An interlayer exciton

The carriers' planes are d = 5 apart, so v = 1/√(r² + 25). In excitonic units the relative motion in the continuum plane has H = −½∇² + V, with V = −v. Enclose E, the lowest level with angular momentum m = 2.

Bounds are rounded outwards (lower ones down, upper ones up), and coefficients so as to lower each tangent and raise the parabola. Gaps and percentages come from the printed numbers.

On radial functions, with measure r dr, H = −½(d²/dr² + (1/r)d/dr) + 2/r² + V. Near 0, v ≈ 0.2 − 0.004r², and far out v ≈ 1/r − 12.5/r³. Since V ≥ −1/r, the Coulomb level with no nodes, n = 5/2, gives E ≥ −1²/(2·2.5²) = −2/25. V is convex in 1/r, so it lies above its tangent at r = 9, −0.023 − 0.668/r. Hence E ≥ −0.023 − 0.668²/(2·2.5²) ≥ −0.0587. V is concave in r², so it lies below the parabola −0.1096 + 0.0002276r² that touches at r = 12. Its frequency is ω = √0.0004552, so E ≤ −0.1096 + 3ω ≤ −0.0455.

The positive function ψ = r² (r + 2.8)^(0.924) exp(−0.3324r) has
  Hψ/ψ = V − 0.05524488 + 0.006/r + 1.1321376/(r + 2.8) + 0.035112/(r + 2.8)².
Interval arithmetic shows that this exceeds −0.0557 everywhere, so by Barta's theorem E does too.
Some values, each from the unrounded v:
r | r·v | V | tangent | parabola | Hψ/ψ
0.3 | 0.0599 | −0.200 | −2.25 | −0.110 | 0.134
1 | 0.196 | −0.196 | −0.691 | −0.109 | 0.0550
3 | 0.514 | −0.171 | −0.246 | −0.108 | −0.0285
6 | 0.768 | −0.128 | −0.134 | −0.101 | −0.0532
8 | 0.848 | −0.106 | −0.107 | −0.0950 | −0.0554
10 | 0.894 | −0.0894 | −0.0898 | −0.0868 | −0.0554
20 | 0.970 | −0.0485 | −0.0564 | −0.0186 | −0.0537
30 | 0.986 | −0.0329 | −0.0453 | 0.0952 | −0.0534
60 | 0.997 | −0.0166 | −0.0341 | 0.710 | −0.0537

Temple's E ≥ ⟨H⟩ − variance/(ρ − ⟨H⟩) needs a floor ρ under all but one level of m = 2. The tangent at r = 14, with n = 7/2, gives −0.00761 − 0.8353²/(2·3.5²) ≥ −0.03609. That is used as ρ. The trial φ = r² (1 + 0.33r)exp(−0.33r) has Hφ = r² (0.3267 − 0.0179685r)exp(−0.33r) + Vφ, so ⟨H⟩ ≈ 0.03267 − 0.08688 = −0.05421, the first term being kinetic, with variance 6.15e-6. Subtracting 6.15e-6/0.0181 gives E ≥ −0.05455.

Lehmann's and Ritz's bounds from r² (1 + αr)exp(−αr), with a geometric sequence of α chosen afresh in each row. The moments (uncertified) are Ritz's, and the variance is that of the mixture with the highest Temple bound. Gaps are relative to the binding at the best upper bound.
functions | first α | ratio | ⟨r⟩ | ⟨v⟩ | variance | lower | upper | gap/binding | seconds, given the α
1 | 0.33 | – | 11.4 | 0.0869 | 6.2e-6 | −0.05455 | −0.05420 | 0.0065 | 0.006
2 | 0.33 | 2 | 11.5 | 0.0863 | 6.5e-7 | −0.054254 | −0.054221 | 6.1e-4 | 0.007
3 | 0.33 | 1.3 | 11.3 | 0.0873 | 2.8e-8 | −0.05424128 | −0.05424031 | 1.8e-5 | 0.009
5 | 0.2 | 1.3 | 11.3 | 0.0873 | 4.0e-9 | −0.05424092 | −0.05424070 | 4.1e-6 | 0.01
8 | 0.2 | 1.3 | 11.3 | 0.0873 | 3.7e-11 | −0.0542407068 | −0.0542407049 | 3.5e-8 | 0.02

So −0.0542407068 ≤ E ≤ −0.0542407049. Half of the variance comes from r < 3.0 with one function, and from r < 13 with 8. Relative to the binding energy, the earlier lower bounds fall short of the best upper one by 47% (Coulomb), 8.2% (tangent) and 2.7% (Barta).

Some low levels:
m, level | tangent | parabola | lower | upper
0, 1 | −0.159 | −0.1248 | −0.133017 | −0.133016
1, 1 | −0.0974 | −0.0754 | −0.085630 | −0.085629
0, 2 | −0.0974 | −0.0455 | −0.062897 | −0.062896
2, 1 | −0.0587 | −0.0455 | −0.054241 | −0.054240
1, 2 | −0.0587 | −0.0287 | −0.044664 | −0.044663
0, 3 | −0.0587 | −0.01927 | −0.035236 | −0.035235
So 2p lies at least 0.0227 below 2s, with which 1/r makes it degenerate. The first two s levels' upper bounds give binding energies in the ratio 2.1, against 9 for 1/r.